Using the spin of an open shell in a 2-RDM bound: 6 electrons in 6 orbitals of triplet vinylsilane with its H4–C1–C2–Si dihedral at 0°

Triplet vinylsilane (C₂H₆Si, SMILES C=C[SiH3], with its heavy atoms numbered from the left), turned about its C1–C2 bond so that the dihedral H4–C1–C2–Si is 0° (from 83°). Bond lengths in Å: C1–C2 1.41; C2–Si 1.87. We keep 6 electrons in 6 localized ROHF/6-31G orbitals of the triplet, and freeze the other 26. Filled in the mean field: 1 = σ(C1–C2), 2 = σ(C2–Si). Half filled: 3 = p(C2), 4 = p(C1). Empty: 5 = σ*(C2–Si), 6 = σ*(C1–C2).

H = Σ h_pq E_pq + ½ Σ (pq|rs)(E_pq E_rs − δ_qr E_ps), where E_pq = a_p†a_q + b_p†b_q, and a and b annihilate up and down electrons. Our bounds are for this finite model, defined by these rounded integrals, with h_pq = h_qp, (pq|rs) = (qp|rs) = (rs|pq) and all others zero. Repulsion integrals under 8 were replaced by their mean field. All energies are in millihartree.
h11 = −3241, h22 = −2701, h33 = −2454, h44 = −2110, h55 = −1736, h66 = −2127, h12 = −156, h14 = −11, h15 = −4, h16 = 159, h24 = 3, h25 = −440, h26 = 70, h34 = −149, h35 = 1, h45 = 4, h46 = 2, h56 = 36
(11|11) = 726, (11|22) = 399, (11|33) = 468, (11|44) = 480, (11|55) = 343, (11|66) = 659, (22|22) = 599, (22|33) = 466, (22|44) = 256, (22|55) = 475, (22|66) = 410, (33|33) = 536, (33|44) = 293, (33|55) = 389, (33|66) = 465, (44|44) = 569, (44|55) = 224, (44|66) = 478, (55|55) = 427, (55|66) = 353, (66|66) = 650
(12|12) = 17, (13|13) = 37, (14|14) = 39, (15|15) = 13, (16|16) = 149, (23|23) = 50, (25|25) = 108, (26|26) = 22, (35|35) = 18, (36|36) = 27, (46|46) = 29, (56|56) = 16
(11|12) = 10, (11|15) = −10, (11|25) = 107, (11|26) = −33, (11|34) = 26, (22|12) = 22, (22|15) = 18, (22|16) = −87, (22|24) = 8, (22|25) = 90, (33|12) = 16, (33|16) = −101, (33|25) = 117, (33|34) = 8, (33|56) = 12, (44|14) = 11, (44|15) = −9, (44|16) = 104, (44|24) = −11, (44|25) = 42, (44|26) = −25, (44|34) = 10, (55|12) = 13, (55|15) = 12, (55|16) = −74, (55|25) = 53, (66|15) = −9, (66|25) = 116, (66|26) = −24, (66|34) = 17, (66|56) = 9
(12|15) = 12, (12|16) = −13, (12|25) = 10, (12|26) = −14, (12|56) = −12, (13|14) = 20, (13|23) = 23, (13|35) = 10, (13|36) = −29, (13|46) = 8, (14|23) = 8, (14|36) = −8, (14|46) = 30, (15|26) = −10, (15|56) = −12, (16|25) = −43, (16|26) = −9, (16|56) = −8, (23|35) = 22, (23|36) = −16, (25|56) = 8, (26|56) = 16, (35|36) = −8

How cheaply can we narrow the window on the energy E of the lowest triplet, and how much comes from its spin alone? The variational 2-RDM (two-electron reduced density matrix) lower bound, or bootstrap, is a semidefinite program. Its unknowns are the one- and two-body moments (expectation values), and it minimizes ⟨H⟩ under conditions that the true state meets. The moments that it finds, the minimizer, need not be those of any state. They can be taken real, and averaged over spin rotations. For an open shell, averaging over rotations makes the program smaller but the bound weaker. We start with the sum rules ⟨N⟩ = 6, ⟨E_pq N⟩ = 6⟨E_pq⟩ and ⟨S²⟩ = 2, and with ⟨O†O⟩ ≥ 0 for every O that removes two electrons (the P condition), adds two (Q) or moves one (G). Our plan from the start is to take the state with Sz = S in place of the average over rotations. In the first step we compare that with some cheap conditions, and then we set a target for the gap. At each later step we try further conditions, going on to larger ones, up to a limit, if none gains much. We shortlist them by their results, and from that list keep the cheapest that meets the target, or else the cheapest that gains at least nine tenths as much as the best.

For orbital 1, say, α1 = a1†a1, β1 = b1†b1, α1′ = 1 − α1, n1 = E11, m1 = 2 − n1, q1 = n1 − 1, S1 is its spin, and z1 and s1 project on zero and single occupation. A configuration lists the number of electrons in each orbital. The upper bound comes from a trial state, here the lowest triplet eigenvector, at −10080.146. Its main configurations, with their weights rounded down, are 221100 98.1%, 201120 0.62%, 021102 0.45%, 121101 0.26%, 211110 0.25%, 111111 0.12%. Numbers are computed in floating point unless they are called proved. Proved bounds are rounded outwards. Unproved energies and gains can be off by 1 in their last digit, as we round them so that they add up. Working uses the printed numbers, an expectation value given without working uses the unrounded moments, and a 0 may be a small number rounded.

Step 1. P, Q and G give −10089.834, which leaves a gap of 9.688. We show a few of the moments, rounded, in units of 10⁻⁴. We mostly pick ones that differ a lot from the trial state's, or that a test below depends on.
moment | meaning | trial state | minimizer
z2 | σ(C2–Si) empty | 64 | 132
S2·S4 | spin correlation of σ(C2–Si) and p(C1) | 6 | 66
S3·S4 | spin correlation of p(C2) and p(C1) | 2461 | 2243
S3·S5 | spin correlation of p(C2) and σ*(C2–Si) | −16 | 34
S4·S5 | spin correlation of p(C1) and σ*(C2–Si) | 4 | 67
E43 | an electron from p(C2) to p(C1) | 24 | 306
E52² | a pair from σ(C2–Si) to σ*(C2–Si) | −1575 | −2176
Against the trial state, the minimizer changes the terms of H that move no electrons by +16.50. Among the others, it saves most on moving a pair from σ(C2–Si) to σ*(C2–Si) (−6.49), then an electron from p(C2) to p(C1) (−6.09), then a pair from σ(C1–C2) to σ*(C1–C2) (−5.37).

In this step we search separately for inequalities that involve the total spin, and reserve up to two numbered tests for them, even if other kinds of test promise more. To find the other numbered tests, we scan thousands of simple inequalities at the minimizer, and pick a few that it breaks, favouring short ones with a large estimated gain. For contrast, we sometimes add one that it meets.

(1) Let T = S3 + S4, the spin of p(C2) and p(C1), and R = S − T. They must couple to spin 1, so T·S = ½(S² + T² − R²) is 0 if T² = 0, and otherwise has these ranges: T² = ¾, −½ to 1; T² = 2, −1 to 2. So 2 + 4 T² − 5 T·S ≥ 0.
⟨T²⟩ = ⟨¾ s3 + ¾ s4 + 2 S3·S4⟩ = ¾(9894) + ¾(9895) + 2(2243) ≈ 19328
⟨T·R⟩ = ⟨S1·S3 + S2·S3 + S3·S5 + S3·S6 + S1·S4 + S2·S4 + S4·S5 + S4·S6⟩ = 26 + 39 + 34 + 20 + 27 + 66 + 67 + 25 = 304
With T·S = T² + T·R, ⟨2 + 4 T² − 5 T·S⟩ = ⟨2 − T² − 5 T·R⟩ = 20000 − 19328 − 5(304) = −848, which is impossible. The trial state gives 173. Mixing in 848/1021 ≈ 83% of the trial state would repair it, so alone it can close at most that much of the gap.

(2) While σ*(C2–Si) holds one electron, the other orbitals have spin ½ or 3/2, to make 1 in all. Then S5·S = ½(S² + S5² − (S − S5)²) is 1 or −½. So S5·S ≤ s5.
⟨S5·S⟩ = ⟨¾ s5 + S1·S5 + S2·S5 + S3·S5 + S4·S5 + S5·S6⟩ = ¾(34) + 17 + (−8) + 34 + 67 + (−6) = 129.5
⟨s5 − S5·S⟩ = 34 − 129.5 = −95.5, which is impossible. The trial state gives 25.4. So alone it can close at most 95.5/120.9 ≈ 79% of the gap.

(3) The spin of p(C1) can couple to σ(C2–Si) only while that holds one electron, and S2·S4 is −¾ in a singlet and ¼ in a triplet. So S2·S4 ≤ ¼ s2.
⟨¼ s2 − S2·S4⟩ = ¼(16) − 66 = −62, which is impossible. The trial state gives 5.1.

Erdahl's T1 condition is ⟨O†O + OO†⟩ ≥ 0 for any sum O of products of three annihilators. The three-body terms cancel. T2 is like T1, but for products of a creator followed by two annihilators. T2′ extends T2 by letting each of its two squares add its own single annihilators, on any of the same orbitals, to O. Braces limit O to some orbitals. Doublet or quartet limits O to that spin.
A condition's cost is its number of Lagrange multipliers: one for an equation or inequality, and r(r + 1)/2 for each spin block with r rows, which makes 2034 for P, Q and G. Its least eigenvalue is that of its matrix at the current minimizer, in the moments' units, with a row for each distinct product of operators. Its gain is the rise in the bound when we add it and solve again.
Instead of averaging over rotations, we can take the member |ψ⟩ of the multiplet with Sz = S. Its up and down moments are then separate unknowns, the sum rules say that N↑ − 4, N↓ − 2 and S₊ = Σ a_p†b_p annihilate it, and each block has one change in Sz instead of one spin.
To search for good orbitals for a type of condition, we estimate the gains of many choices, solve with up to three of the most promising, and list the best. Other candidates may just take the orbitals of a numbered test. In all we solve with 16 conditions, and list 10.
condition | cost | least eigenvalue | gain
(2) alone | 1 | – | 0.879
(3) alone | 1 | – | 0.754
(1) alone | 1 | – | 1.765
(1) for every choice of orbitals | 15 | – | 1.765
(3) for every choice of orbitals | 30 | – | 2.220
quartet T1 | 210 | −6.2 | 0.016
T1 on {2,3,4,5} | 220 | −86 | 2.775
T2′ on {1,4,6} | 606 | −66 | 1.849
quartet T2 on {1,2,4,5,6} | 1275 | −24 | 0.738
P, Q and G for Sz = S | 5772 | – | 8.524
Taking Sz = S gains most in this table, but we put a low cap on the others' cost. Adding all of T1 instead would gain 8.315 at a cost of 2695. As planned, we take Sz = S from now on, and the gap falls to 1.164. We set a target of 0.2.

Step 2. The unit is now 10⁻⁵.
moment | meaning | trial state | minimizer
m2n6 | holes in σ(C2–Si) times electrons in σ*(C1–C2) | 238 | 647
n5n6 | electrons in σ*(C2–Si) times electrons in σ*(C1–C2) | 149 | 540
α4 − β4 | spin density of p(C1) | 99656 | 99593
α5 − β5 | spin density of σ*(C2–Si) | 145 | 213
E61² | a pair from σ(C1–C2) to σ*(C1–C2) | −13513 | −13855

The negative eigenvalues of the whole T1 matrix, over spin orbitals, add up to −2264 in those units, with most weight on products of the orbitals 126 (9%), 256 (8%), 136 (6%) and 123 (6%). Those of T2 add up to −10468, led by 6†16 (4%), 5†16 (3%), 1†25 (3%) and 2†16 (2%).

(4) X = −q3 − q4, or 2 less the electrons in p(C2) and p(C1), takes integer values, so X² ≥ X.
⟨X⟩ = ⟨−q3 − q4⟩ = −(−4) − 2 = 2
⟨X²⟩ = ⟨4 − 3 α3 − 3 β3 − 3 α4 − 3 β4 + 2 α3β3 + 2 α3α4 + 2 β3α4 + 2 α3β4 + 2 β3β4 + 2 α4β4⟩ = 400000 − 3(99626) − 3(369) − 3(99797) − 3(205) + 2(22) + 2(99424) + 2(332) + 2(177) + 2(19) + 2(30) = 17
⟨½X(X − 1)⟩ = ½(17) − ½(2) = 7.5, so it holds. The trial state gives 22.5.

Three sets in braces give the orbitals for each of O's three factors. We can ask that a few orbitals have a positive reduced density matrix, with only the electron numbers and spins that the other orbitals can complete. Its higher moments are new unknowns, shared with any other condition on those orbitals. Spin-resolved P, Q and G count only the part of O|ψ⟩ whose spin equals its Sz = M ≥ 0. With O′ = [S₊, O] and O″ = [S₊, O′], its squared norm is ⟨O†O⟩ − ⟨O′†O′⟩/(2M + 2) + ⟨O″†O″⟩/(2(2M + 2)(2M + 3)). A triangle inequality says that the probabilities of an occupation pattern on three spin orbitals and of its opposite have a nonnegative sum.
We solve with 14 conditions, and list 9.
condition | cost | least eigenvalue | gain
T1 on {1,2,6} | 92 | −62 | 0.137
T2 on {2,4} | 116 | −16 | 0.001
density matrix of {1,2,6} | 205 | – | 0.284
T2′ on {1,2,5}†{1}{6} | 318 | −48 | 0.028
T1 on {1,5}{1,2,6}{2,5,6} | 526 | −93 | 0.603
all triangle inequalities | 880 | −31 | 0.008
spin-resolved P | 906 | −23 | 0.036
spin-resolved Q | 906 | −19 | 0.016
spin-resolved G | 3960 | −110 | 0.216
We keep T1 on {1,5}{1,2,6}{2,5,6}, and the gap falls to 0.561.

Step 3.
moment | meaning | trial state | minimizer
m1m2 | holes in σ(C1–C2) times holes in σ(C2–Si) | 173 | 478
n5n6 | electrons in σ*(C2–Si) times electrons in σ*(C1–C2) | 149 | 437
α3 − β3 | spin density of p(C2) | 99314 | 99230
α4 − β4 | spin density of p(C1) | 99656 | 99563
E61 | an electron from σ(C1–C2) to σ*(C1–C2) | −402 | −382

The negative eigenvalues of T1 add up to −1418, led by 136 (7%), 123 (7%), 156 (6%) and 125 (5%). Those of T2 add up to −6699, led by 6†16 (3%), 5†23 (3%), 6†25 (2%) and 2†16 (2%).

(5) This tests the amplitude for moving two electrons from σ(C1–C2) and σ*(C2–Si) to σ(C2–Si) and σ*(C1–C2) with the T2 operators u = b2†a1b6, v = a2†a1a6, w = b1†a2b6 and x = b5†a6b6, writing (u,v) for ⟨u†v + vu†⟩.
(u,u) = ⟨α1β2′β6 + α1′β2β6′⟩ = ⟨α1′ − α1′β2′ − α1′β6 + β2′β6⟩ = 549 − 139 − 484 + 109 = 35
(v,v) = ⟨α1α2′α6 + α1′α2α6′⟩ = ⟨α1′ − α1′α2′ − α1′α6 + α2′α6⟩ = 549 − 31 − 541 + 83 = 60
(w,w) = ⟨β1′α2β6 + β1α2′β6′⟩ = ⟨α2′ − β1′α2′ + β1′β6 − α2′β6⟩ = 736 − 121 + 539 − 67 = 1087
(x,x) = ⟨β5′α6β6 + β5α6′β6′⟩ = ⟨β5 − β5α6 − β5β6 + α6β6⟩ = 773 − 117 − 25 + 504 = 1135
(u,v) = ⟨a2†b6†b2a6⟩ = −45
(u,w) = ⟨−a2†b2†b1a1⟩ = −107
(u,x) = ⟨−a6†b2†b5a1⟩ = 172
(v,w) = 0
(v,x) = ⟨−a2†b6†b5a1⟩ = −128
(w,x) = ⟨−a6†b1†b5a2⟩ = −19
For O = 9u + 4v + w − x, (O,O) = 81(35) + 16(60) + 1087 + 1135 + 72(−45) + 18(−107) − 18(172) + 8(0) − 8(−128) − 2(−19) = −1183, which is impossible. The trial state gives 1341.

We solve with 13 conditions, and list 9.
condition | cost | least eigenvalue | gain
density matrix of {1,2,6} | 205 | – | 0.100
T2 on {1,2,5}†{6}{1,2,6} | 504 | −19 | 0.022
T1 on {1,2,5,6} | 620 | −31 | 0.064
density matrices of {1,2,5}, {1,2,6}, {1,5,6} and {2,5,6} | 820 | – | 0.188
spin-resolved Q | 906 | −11 | 0.008
spin-resolved P | 906 | −11 | 0.007
T2′ on {1,2,5,6}†{3}{2,5} | 1262 | −50 | 0.030
T1 on {1,3}{2,3,6}{2,5,6} | 1280 | −52 | 0.078
spin-resolved G | 3960 | −60 | 0.097
We keep the density matrices of {1,2,5}, {1,2,6}, {1,5,6} and {2,5,6}, and the gap falls to 0.373.

Step 4. The unit is now 10⁻⁴.
moment | meaning | trial state | minimizer
m1m2 | holes in σ(C1–C2) times holes in σ(C2–Si) | 17 | 29
n5n6 | electrons in σ*(C2–Si) times electrons in σ*(C1–C2) | 15 | 27
α4 − β4 | spin density of p(C1) | 9966 | 9959
α5 − β5 | spin density of σ*(C2–Si) | 15 | 20
E61 | an electron from σ(C1–C2) to σ*(C1–C2) | −40 | −39
Against the trial state, the minimizer changes the terms of H that move no electrons by +0.76. Among the others, it saves most on moving an electron from σ(C1–C2) to σ*(C1–C2) (−0.20), then two electrons from σ(C1–C2) and σ(C2–Si) to σ*(C2–Si) and σ*(C1–C2) (−0.18), then an electron from σ(C2–Si) to σ*(C1–C2) (−0.14).

The negative eigenvalues of T1 add up to −100, led by 234 (6%), 345 (5%), 123 (5%) and 346 (5%). Those of T2 add up to −440, led by 3†34 (2%), 4†23 (2%), 6†16 (2%) and 6†25 (2%).

We solve with 26 conditions, and list 12. From a long list like this one we also drop some at random, but never the best of all.
condition | cost | least eigenvalue | gain
T2 on {1,2} | 116 | 9.2 | 0.000
T1 on {3,4}{3,4}{1,2,4,6} | 318 | −3.6 | 0.031
T1 on {2,3,4,5} | 620 | −3.3 | 0.021
spin-resolved Q | 906 | −2.2 | 0.008
spin-resolved P | 906 | −0.74 | 0.003
T2′ on {1,2,5,6}†{3,4}{3,4} | 1076 | −2.4 | 0.015
T2′ on {2,3,4} | 1896 | −1.3 | 0.003
spin-resolved G | 3960 | −11 | 0.092
T2 on {1,3,4,6}†{2,3,4}{2,3,4,5} | 7740 | −4.6 | 0.051
all of T1 | 8610 | −5.6 | 0.298
T2′ on {1,2,5,6} | 9912 | −2.1 | 0.094
T2 on {1,2,3,4,5,6}†{3,4,6}{1,3,4,6} | 17334 | −5.8 | 0.120
We keep all of T1, and the gap falls to 0.075.

That meets the target. All three spin-resolved conditions, in place of our additions, would leave 0.924. Leaving out each addition in turn would lose 0.000, 0.007 and 0.298. So the density matrices of {1,2,5}, {1,2,6}, {1,5,6} and {2,5,6}, the costliest that the target can spare, could now be dropped, which would save 820 and leave a gap of 0.082. For comparison, P, Q and G for Sz = S would leave 0.082 with all of T1 at a cost of 8610, or 0.006 with all of T2′ at a cost of 109632.

For the conditions that we kept, the Lagrange multipliers write H as a constant plus terms with nonnegative expectation values (a sum-of-squares certificate, too long to print). Rounding them and the trial state, checking in exact arithmetic and rounding the result outwards proves −10080.222 ≤ E ≤ −10080.146.
Evaluating the certificate in the trial state shows where the remaining gap is, rounded so as to add up: 0.003 in P, 0.004 in Q, 0.032 in G, 0.004 in the density matrices of {1,2,5}, {1,2,6}, {1,5,6} and {2,5,6} and 0.032 in all of T1. The other condition has under 0.001.